Bound states of a network with 13 attractive vertices and three leads

The wires are AB, AE, BC, BE, CD, CF, DG, EH, FM, GJ, HI, HL, IK, JM, JN, KL, LN of length 1. Half-infinite leads start at D (two of them) and L. A continuous ψ has the energy ∫ψ′² + Σαψ(vertex)², with α = −2 at A, B, C, E, F, G, H, I, J, K, L, M and N; α = 0 at D. Count the levels λ = −κ² below the continuum, and bound them.

Bounds on λ and κ are rounded outwards (lower ones down, upper ones up), and for the supersolution κ coth κℓ is rounded down and κ/sinh κℓ up. Percentages and factors come from the printed bounds, and are rounded up.

For given vertex values, named after the vertices, the least energy is approached with ψ linear on the wires and nearly constant on the leads:

B² + C² + 2D² + E² + H² + J² + L² − 2AB − 2AE − 2BC − 2BE − 2CD − 2CF − 2DG − 2EH − 2FM − 2GJ − 2HI − 2HL − 2IK − 2JM − 2JN − 2KL − 2LN
= 2(D − C/2 − G/2)² − (1/2)(G + C + 2J)² + (B − A − C − E)² − (A + C + 2E)² + 4(E + C/4 − H/4)² + (3/4)(C − 4F/3 + H/3 + 4J/3)² − (4/3)(F − H/4 − J + 3M/4)² + 3(J − 2M/3 − N/3)² − (7/12)(M + 3H/7 + 8N/7)² + (3/7)(N + 2H/3 − 7L/3)² + (2/3)(H − 3I/2 − L/2)² − (3/2)(I + 2K/3 + L/3)² + (2/3)(K − L)² − 2L².

With six negative squares, there are exactly six negative levels.

Cutting every wire at its midpoint lowers all levels, and forcing ψ = 0 at a vertex's neighbours raises the lowest. Either way, each attractive vertex is left at the centre of a star, whose κ solves one equation.

vertex | cut star | pinned star
A, F, G, I, K, M, N | κ[2 tanh(κ/2)] = 2, κ ≤ 1.544 | unbound: Σ1/ℓ = 2 ≥ 2
B, C, E, H, J | κ[3 tanh(κ/2)] = 2, κ ≤ 1.223 | unbound: Σ1/ℓ = 3 ≥ 2
L | κ[1 + 3 tanh(κ/2)] = 2, κ ≤ 0.889 | unbound: Σ1/ℓ = 3 ≥ 2

So λ₁ ≥ −2.39. No pinned star binds, though the network does.

For given vertex values, the least energy plus κ²∫ψ² is a quadratic form. Its matrix Q has the diagonal α + κ×(leads) + Σκ coth κℓ and the off-diagonals −κ/sinh κℓ. At κ = 1.37, (κ coth κℓ, κ/sinh κℓ) is (1.559, 0.745) for ℓ = 1. Rounded down and applied to (22, 16, 19, 6, 16, 46, 24, 19, 36, 29, 35, 16, 50, 30), Q gives

A: 1.118×22 − 0.745×(16 + 16) = 0.756
B: 2.677×16 − 0.745×(22 + 19 + 16) = 0.367
C: 2.677×19 − 0.745×(16 + 6 + 46) = 0.203
D: 5.858×6 − 0.745×(19 + 24) = 3.113
E: 2.677×16 − 0.745×(22 + 16 + 19) = 0.367
F: 1.118×46 − 0.745×(19 + 50) = 0.023
G: 1.118×24 − 0.745×(6 + 29) = 0.757
H: 2.677×19 − 0.745×(16 + 36 + 16) = 0.203
I: 1.118×36 − 0.745×(19 + 35) = 0.018
J: 2.677×29 − 0.745×(24 + 50 + 30) = 0.153
K: 1.118×35 − 0.745×(36 + 16) = 0.39
L: 4.047×16 − 0.745×(19 + 35 + 30) = 2.172
M: 1.118×50 − 0.745×(46 + 29) = 0.025
N: 1.118×30 − 0.745×(29 + 16) = 0.015

Such a positive vector with no negative row (a supersolution) makes Q positive semidefinite, so λ₁ ≥ −1.8769. In general Q has one negative pivot for each level below −κ². Take the pivots from A to N.

At κ = 1.365 they are 1.11, 2.17, 2.41, 5.61, 1.37, 0.857, 1.01, 2.25, 0.864, 2.12, 0.467, 1.75, 0.177, 0.015, and at 1.364 the negative one is N's −0.013, so −1.8633 ≤ λ₁ ≤ −1.8604.
At κ = 1.315 they are 1.04, 2.00, 2.27, 5.41, 1.02, 0.741, 0.929, 1.96, 0.744, 1.93, 0.260, −0.884, 0.012, 1.31, and at 1.314 the negative ones are L's −1.0 and N's −5.4, so −1.7293 ≤ λ₂ ≤ −1.7265.
At κ = 1.218 they are 0.903, 1.66, 1.98, 5.02, 0.083, −0.497, 0.842, 10.3, 0.842, 1.56, 0.161, −0.963, 3.73, 0.016, and at 1.217 the negative ones are F's −0.70, L's −1.4 and N's −0.029, so −1.4836 ≤ λ₃ ≤ −1.4810.
At κ = 1.035 they are 0.668, 0.941, 1.25, 4.17, −5.53, 0.330, 0.497, 2.00, 0.314, 0.561, −1.62, 4.30, −3.80, 0.0028, and at 1.034 the negative ones are E's −5.6, K's −1.6, M's −3.9 and N's −0.0035, so −1.0713 ≤ λ₄ ≤ −1.0691.
At κ = 0.683 they are 0.302, −1.39, 2.07, 3.25, 5.39, −0.463, 0.10, 1.38, −0.319, −7.09, 3.05, 2.47, 1.55, 0.0024, and at 0.682 the negative ones are B's −1.4, F's −0.47, I's −0.32, J's −7.2 and N's −0.0012, so −0.4665 ≤ λ₅ ≤ −0.4651.
At κ = 0.235 they are 0.037, −25.7, 1.09, 1.61, 2.62, −2.23, −0.349, 0.827, −1.15, 3.87, 0.890, 1.33, −0.306, 0.0038, and at 0.234 the negative ones are B's −26, F's −2.2, G's −0.35, I's −1.2, M's −0.31 and N's −0.0027, so −0.05523 ≤ λ₆ ≤ −0.05475.

Against those upper bounds, κ² of the deepest cut stars overstates the binding energies by at most 29%, 39%, 61%, a factor of 2.3, a factor of 5.2 and a factor of 44, and the supersolution, with κ set just above the numerical ground state's, overstates the first by at most 0.89%.

With R the inverse of the zero-energy form's matrix, changing one α by −1/Rᵥᵥ makes that form singular, and a level passes through zero.

vertex | α | Rᵥᵥ | the count becomes
A | −2 | 0 | 6 for every α
B | −2 | 0 | 6 for every α
C | −2 | −3 | 5 for α ≥ −5/3
D | 0 | −1/2 | 5 for α ≥ 2
E | −2 | 0 | 6 for every α
F | −2 | −1/2 | 5 for α ≥ 0
G | −2 | −1 | 5 for α ≥ −1
H | −2 | 1 | 7 for α < −3
I | −2 | −1/2 | 5 for α ≥ 0
J | −2 | −1/2 | 5 for α ≥ 0
K | −2 | 1 | 7 for α < −3
L | −2 | −1/2 | 5 for α ≥ 0
M | −2 | −3 | 5 for α ≥ −5/3
N | −2 | −3/2 | 5 for α ≥ −4/3